A donor and its image at an impenetrable interface

Let r₁ and r₂ be the distances from z = −5 and z = 5 on the axis. An electron is kept to z > 0, with ψ = 0 on the boundary and H = −½∇² + 0.25/r₁ − 1/r₂ (its own image is neglected), in effective atomic units. Enclose E, the lowest level with L_z = 1, in the 3D continuum.

Bounds are rounded outwards (lower ones down, upper ones up), as are the least and greatest ratios before they are added. Gaps come from the printed numbers.

Removing the wall and the repulsion gives E ≥ −1/8.

With ξ, η = (r₁ ± r₂)/10 and ψ = (x + iy) f(ξ)g(η), 2r₁r₂(H − ε)ψ/ψ = α(ξ) + β(η), where
  αf = (1 − ξ²)f″ − 4ξf′ − (50εξ² + 7.5ξ)f,
  βg = (η² − 1)g″ + 4ηg′ + (50εη² − 12.5η)g.
For positive f and g that vanish at the wall, min α + min β ≥ 0 proves E ≥ ε, and max α + max β ≤ 0 proves E ≤ ε, since (H − ε)ψ/ψ then has one sign (Barta). Write ε = −p²/50. Put t = (ξ − 1)/(ξ + 1) in f and η = 1 − t in g, with derivatives in t from now on. The form f = e^(−pξ)(ξ + 1)^σ u(t), with σ = 3.75/p − 2, keeps α bounded. When a quotient's numerator and denominator are expanded in t^j(1 − t)^(n − j), it is a weighted mean of the ratios of their coefficients.

At p = 2.25:
  9αu = −(9t − 18t² + 9t³)u″ − (18 − 105t + 6t²)u′ + (65.0625 + 2t)u,
  u = 1,
  α = (65.0625 + 2t)/9,
  with ratios 65.0625/9 ≈ 7.229, 67.0625/9 ≈ 7.451.
  16βg = −(32t − 16t²)g″ − (64 − 64t)g′ − (281 − 362t + 81t²)g, and a finite β needs g″(1) = 0,
  g = (1 − t)(12 − 21t + 23t² − 17t³ + 10t⁴ − 4t⁵ + t⁶) = 12 − 33t + 44t² − 40t³ + 27t⁴ − 14t⁵ + 5t⁶ − t⁷,
  β = (−1260 + 1797t − 1085t² − 44t³ − 139t⁴ + 1129t⁵ − 1419t⁶ + 686t⁷ − 81t⁸)/[16(12 − 21t + 23t² − 17t³ + 10t⁴ − 4t⁵ + t⁶)],
  with ratios −1260/192 ≈ −6.563, −8283/1200 ≈ −6.903, −23786/3392 ≈ −7.012, −39377/5632 ≈ −6.992, −41939/6000 ≈ −6.990, −29232/4208 ≈ −6.947, −13124/1904 ≈ −6.893, −3552/512 ≈ −6.938, −416/64 ≈ −6.500.
Since 7.22 − 7.02 > 0, E ≥ −0.10125.

At p = 2.18:
  11881αu = −(11881t − 23762t² + 11881t³)u″ − (23762 − 134013.32t + 6649t²)u′ + (77607.0844 + 2394.25t)u,
  u = 28 − t,
  α = (2196760.3632 − 144581.4044t + 4254.75t²)/[11881(28 − t)],
  with ratios 2196760.3632/332668 ≈ 6.603, 4248939.322/653455 ≈ 6.502, 2056433.7088/320787 ≈ 6.411.
  βg = −(2t − t²)g″ − (4 − 4t)g′ − (17.2524 − 22.0048t + 4.7524t²)g,
  g = (1 − t)(26 − 43t + 44t² − 30t³ + 17t⁴ − 7t⁵ + 2t⁶) = 26 − 69t + 87t² − 74t³ + 47t⁴ − 24t⁵ + 9t⁶ − 2t⁷,
  β = (−172.5624 + 269.978t − 226.8744t² + 80.1364t³ − 16.5404t⁴ + 67.4204t⁵ − 129.3292t⁶ + 77.2764t⁷ − 9.5048t⁸)/(26 − 43t + 44t² − 30t³ + 17t⁴ − 7t⁵ + 2t⁶),
  with ratios −172.5624/26 ≈ −6.637, −1110.5212/165 ≈ −6.730, −3168.7756/471 ≈ −6.728, −5275.0664/787 ≈ −6.703, −5649.1124/842 ≈ −6.709, −3949.1296/592 ≈ −6.671, −1790.2716/268 ≈ −6.680, −496.5/72 ≈ −6.896, −60/9 ≈ −6.667.
Since 6.61 − 6.63 < 0, E ≤ −0.09504.

Polynomials fitted to flatten α and β do better, and are checked exactly. Numerical solutions guide the fits and each ε. The ranges are taken at ε ≈ E, and gaps are relative to the free level's binding 1/8 for charge 1.
degree | range of α | range of β | lower | upper | relative gap | seconds
2 | 8.2e-5 | 17 | −0.26 | −0.01 | 2.0 | 0.2
3 | 3.7e-6 | 2.1 | −0.128 | −0.089 | 0.31 | 0.2
4 | 2.2e-7 | 1.9 | −0.112 | −0.086 | 0.21 | 0.2
6 | 1.8e-9 | 0.077 | −0.09701 | −0.09610 | 0.0073 | 0.2
8 | 2.3e-11 | 0.0036 | −0.096592 | −0.096549 | 3.4e-4 | 0.2
11 | 8.3e-14 | 3.5e-5 | −0.09657074 | −0.09657032 | 3.4e-6 | 0.2
15 | 2.7e-14 | 5.8e-8 | −0.09657053503 | −0.09657053434 | 5.5e-9 | 0.2
α and β approach the separation constants 6.742 and −6.742 (uncertified).

Varying the nucleus's z:
nucleus's z | lower | upper
3.5 | −0.08058 | −0.08057
4.5 | −0.09237 | −0.09236
5 | −0.09658 | −0.09657
7 | −0.10654 | −0.10653